7 repelling beads joined by 11 springs

Classical beads a to g move in a plane. Each of the springs ab, ag, bc, bd, be, bg, cd, de, df, dg, fg has the energy r²/2, and each of the 21 pairs of beads adds −ln r, r being their distance. Springs can cross. Enclose the lowest energy E₀.

Bounds are rounded outwards (lower ones down, upper ones up), the best c down, and energies in other dimensions up. Unless stated otherwise, gaps come from the printed bounds, and shares of the gap are rounded so that they add up.

For any w > 0, −ln r ≥ m(w) − wr²/2 with m = (1 + ln w)/2, and equality at w = 1/r². Giving each pair a weight w leaves Σ m(w) plus a quadratic form in the positions, with the matrix Ω = L − L(w), where L is the springs' graph Laplacian and L(w) that of the weights. So Ω ⪰ 0 proves E₀ ≥ Σ m(w).

Equal weights. The degrees are 2, 5, 2, 5, 2, 2, 4, and det(λ − L) = λ(λ − 2)(λ − 6)(λ² − 6λ + 7)(λ² − 8λ + 11). Its lowest nonzero root, 1.5858, must cover the eigenvalue 7w of L(w), so w = 0.2265 (rounded down) and E₀ ≥ −5.10.

Paths. There are 11, 10 pairs at graph distances D = 1, 2. Try w = c/D². By Cauchy–Schwarz a pair's r² is at most D times the sum of r² along a shortest path, so it loads each spring there by c/D, shared equally among such paths. The loads, divided by c, are
ab df: 1 + (5/2)/2 = 2.25
bc be cd de: 1 + 2/2 = 2
ag bg dg fg: 1 + (3/2)/2 = 1.75
bd: 1 + 1/2 = 1.5
Loads up to 1 keep Ω ⪰ 0, so c ≈ 0.4444. The unrounded c gives m ≈ 0.0945, −0.5986 and E₀ ≥ −4.95. Testing Ω directly allows c = 0.5395, for −2.92.

Free weights. E is convex in the Gram matrix of the beads, so its minimum in 6 dimensions is easy to find, and its unrounded distances give the best w, here rounded down.
pairs | D | r | w | m | r in 2D
ab df | 1 | 1.550 | 0.416 | 0.0615 | 1.59
ag fg | 1 | 1.345 | 0.552 | 0.2029 | 1.30
bc be cd de | 1 | 1.431 | 0.488 | 0.1413 | 1.16–1.68
bd | 1 | 1.047 | 0.912 | 0.4539 | 0.96
bg dg | 1 | 1.284 | 0.606 | 0.2496 | 1.28
ac ae cf ef | 2 | 2.796 | 0.127 | −0.5318 | 2.54–3.23
ad bf | 2 | 2.281 | 0.192 | −0.3251 | 2.24
af | 2 | 2.675 | 0.139 | −0.4866 | 2.58
ce | 2 | 1.855 | 0.29 | −0.1189 | 1.56
cg eg | 2 | 2.320 | 0.185 | −0.3437 | 2.43
Ω has the diagonal 0.447, 1.898, 0.295, 1.898, 0.295, 0.447, 1.314, and exact elimination finds only the positive pivots 0.447, 1.14, 0.153, 0.05, 0.004, 0.009. So E₀ ≥ −2.03. Weights of 14 digits (<0.01 s) give −2.00, and with the best of 150 descents in 2D,
−2.00 ≤ E₀ ≤ −1.73.

Relative to the spring energy, which the virial theorem fixes at 10.5, the gap is 32% with equal weights, 31% with paths, 11% with the best c and 2.6% with free weights. The relaxed optimum spans 3 dimensions (numerically), with Σx² = 6.16, 4.13, 1.72 along its principal axes. The trial has Σx² = 7.24, 5.00. Of the gap, from unrounded values, 5.1% is the quadratic form Ω, and the tangents lose 94.9%, led by the rows of bc (52.9%), ac (24.8%) and ce (10.5%). The best energies found in 1D (2.83) and in 3D (−1.99) obey the same bound.